Testing a 2-RDM bound against second-order perturbation theory: 6 electrons in 6 orbitals of pyridazine with its C2–H8 bond stretched to 1.40 Å

Pyridazine (C₄H₄N₂, SMILES c1ccnnc1, with its heavy atoms numbered from the left), with its C2–H8 bond stretched from 1.08 to 1.40 Å. Bond lengths in Å: C1–C2 1.38; C2–C3, C1–C6 1.39. We keep 6 electrons in 6 localized RHF/6-31G* orbitals, and freeze the other 36. Filled in the mean field: 1 = σ(C1–C2), 2 = σ(C2–H8), 3 = π(C1–C2–C3). Empty: 4 = π*(C2–C1–C6), 5 = σ*(C2–H8), 6 = σ*(C1–C2).

H = Σ h_pq E_pq + ½ Σ (pq|rs)(E_pq E_rs − δ_qr E_ps), where E_pq = a_p†a_q + b_p†b_q, and a and b annihilate up and down electrons. Our bounds are for this finite model, defined by these rounded integrals, with h_pq = h_qp, (pq|rs) = (qp|rs) = (rs|pq) and all others zero. Repulsion integrals under 8 were replaced by their mean field. All energies are in millihartree.
h11 = −3254, h22 = −2593, h33 = −2352, h44 = −1956, h55 = −2081, h66 = −2028, h12 = −99, h15 = −12, h16 = 188, h25 = −376, h26 = 50, h34 = −157, h56 = 51
(11|11) = 759, (11|22) = 380, (11|33) = 457, (11|44) = 471, (11|55) = 399, (11|66) = 681, (22|22) = 598, (22|33) = 333, (22|44) = 307, (22|55) = 579, (22|66) = 387, (33|33) = 395, (33|44) = 383, (33|55) = 339, (33|66) = 446, (44|44) = 443, (44|55) = 314, (44|66) = 480, (55|55) = 604, (55|66) = 407, (66|66) = 667
(12|12) = 14, (13|13) = 47, (14|14) = 20, (15|15) = 19, (16|16) = 148, (23|23) = 14, (24|24) = 13, (25|25) = 163, (26|26) = 18, (34|34) = 85, (35|35) = 10, (36|36) = 21, (45|45) = 11, (46|46) = 34, (56|56) = 22
(11|15) = −17, (11|25) = 113, (11|26) = −32, (22|12) = 23, (22|15) = 28, (22|16) = −76, (22|25) = 12, (22|34) = 74, (33|15) = −8, (33|16) = −23, (33|25) = 82, (33|34) = 23, (44|15) = −9, (44|16) = 31, (44|25) = 76, (44|26) = −16, (44|34) = −31, (55|12) = 17, (55|15) = 23, (55|16) = −86, (55|34) = 77, (66|15) = −15, (66|25) = 118, (66|26) = −24
(12|15) = 15, (12|16) = −15, (12|25) = 11, (12|26) = −10, (12|34) = 9, (12|56) = −12, (13|23) = 8, (13|24) = 12, (13|45) = 9, (13|46) = −36, (14|36) = −19, (14|46) = 8, (15|16) = −9, (15|26) = −10, (15|56) = −16, (16|25) = −41, (16|26) = −9, (16|34) = −85, (16|56) = −11, (23|24) = 13, (23|35) = 10, (23|45) = 11, (24|35) = 10, (24|45) = 11, (24|46) = −8, (25|34) = 32, (25|56) = 8, (26|34) = 10, (26|56) = 17, (34|56) = 10, (35|45) = 10

To see why a bound on the energy E of the lowest singlet is loose, we weaken the correlation. Let F = Σ ε_p n_p, where ε is the diagonal of the Fock matrix, and replace H by F + λ(H − F). Does the bound get the energy right to second order in λ, and which conditions make it do so? The variational 2-RDM (two-electron reduced density matrix) lower bound, or bootstrap, is a semidefinite program. Its unknowns are the one- and two-body moments (expectation values), and it minimizes ⟨H⟩ under conditions that the true state meets. The moments that it finds, the minimizer, need not be those of any state. They can be taken real, and averaged over spin rotations and the changes of orbitals' signs that leave H unchanged. We start with the sum rules ⟨N⟩ = 6, ⟨E_pq N⟩ = 6⟨E_pq⟩ and ⟨S²⟩ = 0, and with ⟨O†O⟩ ≥ 0 for every O that removes two electrons (the P condition), adds two (Q) or moves one (G). At each step we try further conditions, shortlist them by their results, and from that list keep the cheapest that gains at least nine tenths as much as the best, as λ → 0 when we aim at weak coupling and otherwise at λ = 1. But if we aim at weak coupling and some get the second order right, we keep the cheapest of those.

For orbital 1, say, α1 = a1†a1, β1 = b1†b1, α1′ = 1 − α1, n1 = E11, m1 = 2 − n1, S1 is its spin, and z1, s1 and d1 project on zero, single and double occupation. A configuration lists the number of electrons in each orbital. The upper bound comes from a trial state, here the lowest singlet eigenvector, at −10172.574. Its main configurations, with their weights rounded down, are 222000 95.9%, 202020 1.8%, 220200 0.78%, 121101 0.59%, 022002 0.31%, 211110 0.16%. Numbers are computed in floating point unless they are called proved. Proved bounds are rounded outwards. Unproved energies and gains can be off by 1 in their last digit, as we round them so that they add up. Working uses the printed numbers, an expectation value given without working uses the unrounded moments, and a 0 may be a small number rounded.

The ε_p = h_pp + Σ_i [2(pp|ii) − (pi|pi)], summed over filled i, are −882, −597, −438, 248, 361 and 813. The mean-field determinant has ⟨H⟩ = −10116.
Second-order perturbation theory lowers the energy by λ² times the sum over excitations of a squared matrix element divided by the rise in F. That is 163²/1916 ≈ 13.87 for 22→55, 4(19² − (−19)·(−85) + 85²)/2381 ≈ 10.03 for 13→46, 148²/3390 ≈ 6.46 for 11→66, 85²/1372 ≈ 5.27 for 33→44, 4(10² − (−10)·(−41) + 41²)/2653 ≈ 2.07 for 12→56, 4(10² − 10·32 + 32²)/1644 ≈ 1.96 for 23→45, 4·10²/2096 ≈ 0.19 for 23→46, 20²/2260 ≈ 0.18 for 11→44 and 0.71 for the rest, which add up to 40.74.

At λ = 1, ½ and ¼, the lowest singlet's energy less the determinant's, divided by λ², is −56.574, −46.919 and −43.530. The gaps that P, Q and G leave, divided by λ², are 2.979, 1.937 and 1.635. Their limit as λ → 0 comes from another semidefinite program, for the first- and second-order changes in the moments, and is 1.423. It isn't zero, so P, Q and G get even the second-order energy wrong.

Step 1. We aim at weak coupling, and look at λ = ¼, with the lowest eigenvector there as the trial state. We show a few of the moments, rounded, in units of 10⁻⁵. We mostly pick ones that differ a lot from the trial state's, or that a test below depends on.
moment | meaning | trial state | minimizer
d5 | σ*(C2–H8) doubly occupied | 56 | 60
z2 | σ(C2–H8) empty | 56 | 60
m3n5 | holes in π(C1–C2–C3) times electrons in σ*(C2–H8) | 9 | 60
n4n5 | electrons in π*(C2–C1–C6) times electrons in σ*(C2–H8) | 8 | 60
S2·S3 | spin correlation of σ(C2–H8) and π(C1–C2–C3) | −3 | −9
S4·S5 | spin correlation of π*(C2–C1–C6) and σ*(C2–H8) | −3 | −9
E61E43 | electrons from σ(C1–C2) to σ*(C1–C2) and from π(C1–C2–C3) to π*(C2–C1–C6) | 3286 | 3401
Against the trial state, the minimizer changes the terms of H that move no electrons by +0.105. Among the others, it saves most on moving two electrons from σ(C1–C2) and π(C1–C2–C3) to π*(C2–C1–C6) and σ*(C1–C2) (−0.057), then a pair from σ(C2–H8) to σ*(C2–H8) (−0.049), then a pair from σ(C1–C2) to σ*(C2–H8) (−0.021).
With K = n4 + n5 + n6 electrons excited, ⟨K(K − 1)⟩/⟨K⟩ would be 1 for double excitations alone. It is 1.00 in the trial state and 1.72 in the minimizer, whose excitations come in larger bunches.

To leading order, a double excitation's probability is the square of its amplitude, the moment that moves two electrons from given filled to given empty spin orbitals. So the sum of those squares, divided by half the number of excited electrons, should be at most 1 to that order. It is 0.999 in the trial state and 1.055 in the minimizer, which gets more amplitude than it pays for in excited electrons.

To find the numbered tests, we scan thousands of simple inequalities at the minimizer, and pick a few that it breaks, favouring short ones with a large estimated gain.

(1) The spin of σ*(C2–H8) can't pair fully with σ(C2–H8) and π*(C2–C1–C6) at once. They have spin j ≤ 1, and its product with a spin ½ is at least −(j + 1)/2. So S5·(S2 + S4) ≥ −s5.
⟨s5 + S2·S5 + S4·S5⟩ = 8 + (−6) + (−9) = −7, which is impossible. The trial state gives 1.9.

(2) W = 2 S2·S5 + S2·S3 vanishes unless σ(C2–H8) has an unpaired electron. If only orbital 5 has one too, W ≥ −3/2, and if only 3 has, W ≥ −¾. If both have, W is ¾ in the quartet and −¾ ± ½√3 in the doublets. So, rounding down, W ≥ −(13/8) s2.
⟨(13/8) s2 + 2 S2·S5 + S2·S3⟩ = (13/8)(8) + 2(−6) + (−9) = −8, which is impossible. The trial state gives 2.9. Mixing in 8/10.9 ≈ 73% of the trial state would repair it, so alone it can close at most that much of the gap.

Erdahl's T1 condition is ⟨O†O + OO†⟩ ≥ 0 for any sum O of products of three annihilators. The three-body terms cancel. T2 is like T1, but for products of a creator followed by two annihilators. T2′ extends T2 by letting each of its two squares add its own single annihilators, on any of the same orbitals, to O. Braces limit O to some orbitals. Three sets in braces give the orbitals for each of O's three factors. Doublet or quartet limits O to that spin. We can ask that a few orbitals have a positive reduced density matrix, with only the electron numbers and spins that the other orbitals can complete. Its higher moments are new unknowns, shared with any other condition on those orbitals.
A condition's cost is its number of Lagrange multipliers: one for an equation or inequality, and r(r + 1)/2 for each spin block with r rows, which makes 2034 for P, Q and G.
Several candidates are chosen in advance, with each factor on all the filled or all the empty orbitals. They include two blocks of T2′ that we already expect, together, to get the second order right. To search for good orbitals for another condition, we estimate the gains of many choices at the λ that we look at, solve with up to three of the most promising, and list the best at that λ. Other candidates may just take the orbitals of a numbered test. In all we solve with 19 conditions, and list 13.
condition | cost | gap/λ² at 1 | at ½ | at ¼ | as λ → 0
(2) alone | 1 | 2.974 | 1.914 | 1.622 | 1.420
density matrix of {2,4,5} | 105 | 2.796 | 1.696 | 1.426 | 1.272
T1 on {1,2,3}{4,5,6}{4,5,6} | 423 | 1.377 | 0.480 | 0.333 | 0.294
T2 on {1,2,3}†{4,5,6}{4,5,6} | 423 | 2.979 | 1.937 | 1.635 | 1.423
T2′ on {1,2,5} | 606 | 2.742 | 1.692 | 1.420 | 1.241
T2′ on {1,2,3}†{4,5,6}{4,5,6} | 825 | 2.004 | 0.864 | 0.532 | 0.332
T2′ on {4,5,6}†{1,2,3}{1,2,3} | 825 | 1.939 | 0.798 | 0.492 | 0.312
T2′ on {2,3,5}†{2,4}{3,4,5} | 981 | 2.266 | 1.321 | 1.075 | 0.930
T2 on {2,3,4,5,6}†{2,3}{4,5} | 1030 | 2.130 | 1.270 | 1.069 | 0.940
T1 on {1,2,3,5}{2,4,5,6}{2,4,5,6} | 1411 | 0.878 | 0.300 | 0.211 | 0.188
T2′ on {1,2,3}†{4,5,6}{4,5,6} plus T2′ on {4,5,6}†{1,2,3}{1,2,3} | 1650 | 1.612 | 0.551 | 0.236 | 0.000
T2 on {1,2,3}†{1,2,3}{4,5,6} | 1863 | 1.638 | 0.677 | 0.464 | 0.367
doublet T1 | 2485 | 0.584 | 0.194 | 0.124 | 0.107
The cheapest that gets the second order right, to these digits, is T2′ on {1,2,3}†{4,5,6}{4,5,6} plus T2′ on {4,5,6}†{1,2,3}{1,2,3}. We keep T2′ on {1,2,3}†{4,5,6}{4,5,6} plus T2′ on {4,5,6}†{1,2,3}{1,2,3}.

Step 2. We aim at full strength, and look at λ = 1. The unit is now 10⁻⁴.
moment | meaning | trial state | minimizer
d5 | σ*(C2–H8) doubly occupied | 195 | 209
m1m2 | holes in σ(C1–C2) times holes in σ(C2–H8) | 16 | 114
m1n5 | holes in σ(C1–C2) times electrons in σ*(C2–H8) | 19 | 110
m3n4 | holes in π(C1–C2–C3) times electrons in π*(C2–C1–C6) | 412 | 470
E43² | a pair from π(C1–C2–C3) to π*(C2–C1–C6) | −1782 | −1868
Against the trial state, the minimizer changes the terms of H that move no electrons by +3.02. Among the others, it saves most on moving a pair from π(C1–C2–C3) to π*(C2–C1–C6) (−0.73), then a pair from σ(C1–C2) to σ*(C1–C2) (−0.57), then two electrons from σ(C1–C2) and π(C1–C2–C3) to π*(C2–C1–C6) and σ*(C1–C2) (−0.49).
⟨K(K − 1)⟩/⟨K⟩ is 1.48, against 1.05 in the trial state.

(3) X = α3′ + β3′ + α5 − α4 − β4 takes integer values, so X(X − 1) ≥ 0.
⟨½X(X − 1)⟩ = ⟨α4 + β4 + α3′β3′ − α3′α4 − β3′α4 − α3′β4 − β3′β4 + α3′α5 + β3′α5 + α4β4 − α4α5 − β4α5⟩ = 139 + 139 + 97 − 134 − 101 − 101 − 134 + 18 + 23 + 97 − 24 − 32 = −13, which is impossible. The trial state gives 7.7. So alone it can close at most 13/20.7 ≈ 63% of the gap.

(4) The spin of π(C1–C2–C3) can couple to σ*(C2–H8) only while that holds one electron, and S3·S5 is −¾ in a singlet and ¼ in a triplet. So S3·S5 ≤ ¼ s5.
⟨¼ s5 − S3·S5⟩ = ¼(10) − 8 = −5.5, which is impossible. The trial state gives 3.5.

We solve with 12 conditions, and list 7.
condition | cost | gap/λ² at 1 | at ½ | at ¼ | as λ → 0
(3) alone | 1 | 1.603 | 0.546 | 0.234 | 0.000
(4) for every choice of orbitals | 30 | 1.601 | 0.550 | 0.236 | 0.000
T1 on {1,2,3}{1,2,3}{4,5,6} | 423 | 1.045 | 0.263 | 0.099 | 0.000
T1 on {1,2,3}{4,5,6}{4,5,6} | 423 | 1.064 | 0.268 | 0.100 | 0.000
density matrix of {1,2,5,6} | 860 | 1.082 | 0.362 | 0.156 | 0.000
T2 on {1,2,5,6}†{1,2,5}{1,2,5,6} | 2130 | 1.239 | 0.408 | 0.174 | 0.000
T2′ on {1,2,3,4,5,6}†{2,4,5}{2,4,5} | 2382 | 1.254 | 0.381 | 0.159 | 0.000
We keep T1 on {1,2,3}{1,2,3}{4,5,6}.

Step 3. We aim at full strength, and look at λ = 1. The unit is now 10⁻⁵.
moment | meaning | trial state | minimizer
m1m2 | holes in σ(C1–C2) times holes in σ(C2–H8) | 158 | 764
m1n5 | holes in σ(C1–C2) times electrons in σ*(C2–H8) | 195 | 821
E43² | a pair from π(C1–C2–C3) to π*(C2–C1–C6) | −17825 | −18361
E52² | a pair from σ(C2–H8) to σ*(C2–H8) | −27484 | −27738
E62m1 | an electron from σ(C2–H8) to σ*(C1–C2), times holes in σ(C1–C2) | −5 | −137
Against the trial state, the minimizer changes the terms of H that move no electrons by +2.37. Among the others, it saves most on moving a pair from π(C1–C2–C3) to π*(C2–C1–C6) (−0.46), then a pair from σ(C2–H8) to σ*(C2–H8) (−0.41), then two electrons from σ(C1–C2) and π(C1–C2–C3) to π*(C2–C1–C6) and σ*(C1–C2) (−0.36).
⟨K(K − 1)⟩/⟨K⟩ is 1.24, against 1.05 in the trial state.

(5) This tests the amplitude for moving an electron from σ(C2–H8) to σ*(C1–C2) with the T2 operators u = b6†a1a6, v = b2†a1a6 and w = b4†a1a4, writing (u,v) for ⟨u†v + vu†⟩.
(u,u) = ⟨α1α6β6′ + α1′α6′β6⟩ = ⟨α6 − α1′α6 + α1′β6 − α6β6⟩ = 751 − 693 + 400 − 400 = 58
(v,v) = ⟨α1β2′α6 + α1′β2α6′⟩ = ⟨α1′ − α1′β2′ − α1′α6 + β2′α6⟩ = 750 − 209 − 693 + 204 = 52
(w,w) = ⟨α1α4β4′ + α1′α4′β4⟩ = ⟨α4 − α1′α4 + α1′β4 − α4β4⟩ = 1352 − 156 + 268 − 905 = 559
(u,v) = ⟨b6†b2α1′ − b6†b2α6⟩ = −47 − 5 = −52
(u,w) = ⟨−a4†b6†b4a6⟩ = −162
(v,w) = ⟨−a6†b4†b2a4⟩ = −67
For O = 5u + 4v + 2w, (O,O) = 25(58) + 16(52) + 4(559) + 40(−52) + 20(−162) + 16(−67) = −1874, which is impossible. The trial state gives 1944.

condition | cost | gap/λ² at 1 | at ½ | at ¼ | as λ → 0
(5) with any coefficients | 6 | 1.033 | 0.256 | 0.096 | 0.000
quartet T1 | 210 | 0.974 | 0.248 | 0.094 | 0.000
T2 on {1,2,3}†{1,2,3}{4,5,6} | 1863 | 1.005 | 0.251 | 0.094 | 0.000
all of T1 | 2695 | 0.496 | 0.112 | 0.038 | 0.000
quartet T2 on {1,2,3,4,6}†{1,3,4,5,6}{2,3,4,5,6} | 2850 | 0.651 | 0.136 | 0.046 | 0.000
We keep all of T1.

Step 4. We aim at full strength, and look at λ = 1. The unit is now 10⁻⁴.
moment | meaning | trial state | minimizer
m3 | holes in π(C1–C2–C3) | 252 | 262
n4 | electrons in π*(C2–C1–C6) | 253 | 262
m1n5 | holes in σ(C1–C2) times electrons in σ*(C2–H8) | 19 | 28
E43² | a pair from π(C1–C2–C3) to π*(C2–C1–C6) | −1782 | −1820
E61E43 | electrons from σ(C1–C2) to σ*(C1–C2) and from π(C1–C2–C3) to π*(C2–C1–C6) | 1456 | 1477
Against the trial state, the minimizer changes the terms of H that move no electrons by +1.15. Among the others, it saves most on moving two electrons from σ(C1–C2) and π(C1–C2–C3) to π*(C2–C1–C6) and σ*(C1–C2) (−0.37), then a pair from π(C1–C2–C3) to π*(C2–C1–C6) (−0.32), then a pair from σ(C1–C2) to σ*(C1–C2) (−0.27).

Three-positivity is ⟨O†O⟩ ≥ 0 for every O with terms of degree one and three, with the three-body moments as new unknowns.
We solve with 5 conditions, and list 4.
condition | cost | gap/λ² at 1 | at ½ | at ¼ | as λ → 0
density matrices of {1,2,3,6} and {1,2,5,6} | 1720 | 0.386 | 0.085 | 0.026 | 0.000
T2 on {4,5,6}†{1,2,3}{4,5,6} | 1863 | 0.495 | 0.112 | 0.038 | 0.000
T2 on {1,2,3}†{1,2,3}{4,5,6} | 1863 | 0.495 | 0.112 | 0.038 | 0.000
three-positivity on {1,2,5,6} | 5732 | 0.453 | 0.100 | 0.032 | 0.000
We keep the density matrices of {1,2,3,6} and {1,2,5,6}.

At λ = 1 the gap is now 0.386, and the error in the second-order energy has gone from 1.423 to 0.000. Leaving out each addition in turn would lose 0.037, 0.000, 0.230 and 0.110 at λ = 1. For comparison, P, Q and G would leave 0.562 with all of T1 at a cost of 2695, or 0.082 with all of T2′ at a cost of 30201.

For the conditions that we kept, the Lagrange multipliers write H as a constant plus terms with nonnegative expectation values (a sum-of-squares certificate, too long to print). Rounding them and the trial state, checking in exact arithmetic and rounding the result outwards proves −10172.961 ≤ E ≤ −10172.574.
Evaluating the certificate in the trial state shows where the remaining gap is, rounded so as to add up: 0.014 in P, 0.004 in Q, 0.251 in G, 0.026 in T2′ on {1,2,3}†{4,5,6}{4,5,6} plus T2′ on {4,5,6}†{1,2,3}{1,2,3}, 0.048 in all of T1 and 0.043 in the density matrices of {1,2,3,6} and {1,2,5,6}. The other condition has under 0.001.